Flux 0 or π in the extended Hubbard model on the sawtooth chain

Spin-½ electrons move on an infinite one-dimensional lattice with sites A and B in each cell. Each cell's bonds, with the far end's cell offset in brackets, are of two types:
  α (base): A–A(1)
  β (teeth): A–B, B–A(1)
Coordination numbers are 4 for A, and 2 for B.

  H = Σ_bonds [−t T_ij + V n_i n_j] + Σ_sites U d_i,

with T_ij = Σ_σ (c†_iσ c_jσ + h.c.), n_i = n_i↑ + n_i↓ and d_i = n_i↑ n_i↓. Here t = 1, V = 0.5 and U = 6. In a second model t has the opposite sign on A–B, in every cell. Which has the lower ground-state energy per site e, at n = 1/4, 1/2, 1, 5/4 and 3/2 electrons per site?

Bounds are rounded outwards (lower ones down, upper ones up), and a tiny safety margin can shift even round values. Gaps come from the printed numbers.

Only the product of signs around a ring matters. The mean diagonal element of the k-th power of the matrix −t_ij sums closed walks of k steps. For k = 2 to 5 it is 3, −3, 17 and −35 in the first model, and 3, 3, 17 and 35 in the second, so rings of three sites tell them apart.

Lower bounds come from Anderson's argument. In a symmetry-averaged state equivalent terms have equal means, so one cell of H − μ Σ n_i has the same mean as any cluster operator h with the same total coefficient for each type of term. That mean is at least the lowest level of h over all particle numbers. In the second model the symmetries may change signs of c, so within a type a hopping on a reversed bond counts with a minus sign. The coefficients are optimized on the sites A0 B0 A1 B1, and then on A0 B0 A1 B1 A2 B2 A3, there with T_ij and S_i·S_j allowed on further pairs (S_i the spin at i), in 3 s a point. Sites are named by position, so B1 is site B of cell 1. Upper bounds are from matrix-product states of bond dimension up to 56. The gap between the two is given relative to the energy that the upper bound gains over uncorrelated sites, filled at random so as to minimize just the on-site terms.

For the first model at n = 1, with sites numbered from 1 as listed, the coefficients on four sites, at μ = 5.08, round to
  h = −T_13 − 0.92 T_12 − 0.99 T_23 − 0.09 T_34 + 0.52 d_1 + 5.48 d_3 + 4.99 d_2 + 1.01 d_4 + 0.5 n_1 n_3 − 1.87 n_1 n_2 + 0.49 n_2 n_3 + 2.38 n_3 n_4 + 1.05 n_1 − 6.13 n_3 − 2.34 n_2 − 2.74 n_4.
With 0, 1, 2, … electrons the lowest levels are about 0.00, −6.56, −9.81, −10.227, −10.227, −10.225, −10.222, −8.66, −2.32. The proved minimum gives e ≥ [−10.2269 + 5.08 × 2]/2 ≥ −0.0335.

For the second, the coefficients on four sites, at μ = 4.09, round to
  h = −T_13 + 0.95 T_12 − 0.99 T_23 + 0.06 T_34 + 0.6 d_1 + 5.4 d_3 + 5.03 d_2 + 0.97 d_4 + 0.5 n_1 n_3 − 1.78 n_1 n_2 + 0.44 n_2 n_3 + 2.34 n_3 n_4 + 1.45 n_1 − 5.54 n_3 − 1.21 n_2 − 2.88 n_4.
The levels are about 0.00, −5.84, −7.64, −8.135, −8.131, −8.130, −8.05, −5.15, 1.64. The proved minimum gives e ≥ [−8.1352 + 4.09 × 2]/2 = 0.0224. A separate certificate, not shown, has less rounded coefficients, and its own minimum over all particle numbers gives 0.0242.

The table's other lower bounds, including all those on 7 sites, come from separate certificates that are not shown. Unless stated otherwise, what follows uses the better lower bound in each row.
n | model | lower bound, 4 sites | lower bound, 7 sites | upper bound | uncorrelated sites | gap
1/4 | first | −0.8091 | −0.7239 | −0.6771 | 0.0469 | 6.5%
1/4 | second | −0.5001 | −0.4142 | −0.4009 | 0.0469 | 3.0%
1/2 | first | −1.2019 | −0.9445 | −0.8919 | 0.1875 | 4.9%
1/2 | second | −0.6522 | −0.6099 | −0.6074 | 0.1875 | 0.31%
1 | first | −0.0335 | 0.1820 | 0.2099 | 0.7500 | 5.2%
1 | second | 0.0242 | 0.1997 | 0.2245 | 0.7500 | 4.7%
5/4 | first | 1.6391 | 1.7798 | 1.8069 | 2.6719 | 3.1%
5/4 | second | 1.3765 | 1.5634 | 1.6054 | 2.6719 | 3.9%
3/2 | first | 3.6415 | 3.7476 | 3.7564 | 4.6875 | 0.95%
3/2 | second | 3.1129 | 3.4096 | 3.4770 | 4.6875 | 5.6%

The second energy minus the first lies, at
  n = 1/4: between −0.4142 + 0.6771 = 0.2629 and −0.4009 + 0.7239 = 0.323, so the first model is lower.
  n = 1/2: between −0.6099 + 0.8919 = 0.282 and −0.6074 + 0.9445 = 0.3371, so the first model is lower.
  n = 1: between 0.1997 − 0.2099 = −0.0102 and 0.2245 − 0.1820 = 0.0425, so these bounds do not decide. The trial energies differ by 0.0146.
  n = 5/4: between 1.5634 − 1.8069 = −0.2435 and 1.6054 − 1.7798 = −0.1744, so the second model is lower.
  n = 3/2: between 3.4096 − 3.7564 = −0.3468 and 3.4770 − 3.7476 = −0.2706, so the second model is lower.
The 4-site bounds already decide n = 1/4, 1/2, 5/4 and 3/2. By continuity the two energies cross between n = 1/2 and 5/4.